Proving the ground-state spin of a bow tie as a hopping varies

The five sites have one orbital each, and the six bonds are 1–2–3, 4–5, 1–3, 1–4 and 1–5. The Hamiltonian is H = −t Σ hᵢⱼ + U Σ nᵢ↑nᵢ↓, where hᵢⱼ = Σσ (c†ᵢσ cⱼσ + h.c.) hops along a bond. Here t = −1 and U = 6, so energies are in units of |t|.

Let H(λ) be this Hamiltonian with the hopping on 1–2 multiplied by λ. E(S) is the finite model's lowest energy with four electrons and total spin S. Which spin is lowest at each point of 0.2 ≤ λ ≤ 0.8?

Lower bounds are rounded down, intervals where the spin is proved are rounded inwards, and those that contain a crossing outwards. Percentages come from the printed intervals.

Values on a grid prove nothing in between, but each E is a minimum of functions linear in λ, and so is concave. It therefore lies above the chord through any two lower bounds, between their points, and below the straight line ⟨H(λ)⟩ of any one trial state, whose slope is that state's hopping energy on the scaled bonds per unit λ. The lower bounds below come from verified Cholesky factorizations (the numbers of multiplets are 50 for S = 0 and 45 for S = 1; 0.1 s in all), and the lines from the lowest state at each point, rounded upwards.

λ | E(0) ≥ | line above E(0) | E(1) ≥ | line above E(1) | other spins ≥
0.2 | −2.8937 | −2.814 − 0.3977λ | −3.0494 | −3.0795 + 0.151λ | −2.2589
0.5 | −3.0358 | −2.7605 − 0.5502λ | −3.0381 | −2.9925 − 0.0908λ | −2.3508
0.507 | −3.0397 | −2.7587 − 0.5538λ | −3.0387 | −2.989 − 0.0979λ | −2.3533
0.8 | −3.2239 | −2.6613 − 0.7031λ | −3.1218 | −2.7221 − 0.4994λ | −2.4694

The lines above E(1) from λ = 0.2 and 0.5 meet at λ ≈ 0.3598, at a height of −3.0252. The nearest rival chord, under E(0), is at −2.9694 there and clears both ends too, so S = 1 on that whole interval. Between λ = 0.5 and 0.507, the chord under E(0) minus the line −2.9925 − 0.0908λ above E(1) goes from 0.0021 to −0.0011644, which gives S = 1 from 0.5 up to 0.504. The points were chosen one at a time, each near the middle of a long stretch that was still open. Using every interval's chords and the lines from its two ends, they decide this much:

point added | proved | share of the range left open
0.2 and 0.8 | S = 1 on (0.2, 0.421); S = 0 on (0.625, 0.8) | 34%
0.5 | S = 1 on (0.2, 0.5039); S = 0 on (0.5093, 0.8) | 0.90%
0.507 | S = 1 on (0.2, 0.50468); S = 0 on (0.50535, 0.8) | 0.11%

The triplet and the singlet cross somewhere in 0.50468 ≤ λ ≤ 0.50535. At λ = 0.507 their lines' slopes are −0.0979 and −0.5538, so raising λ favours the singlet.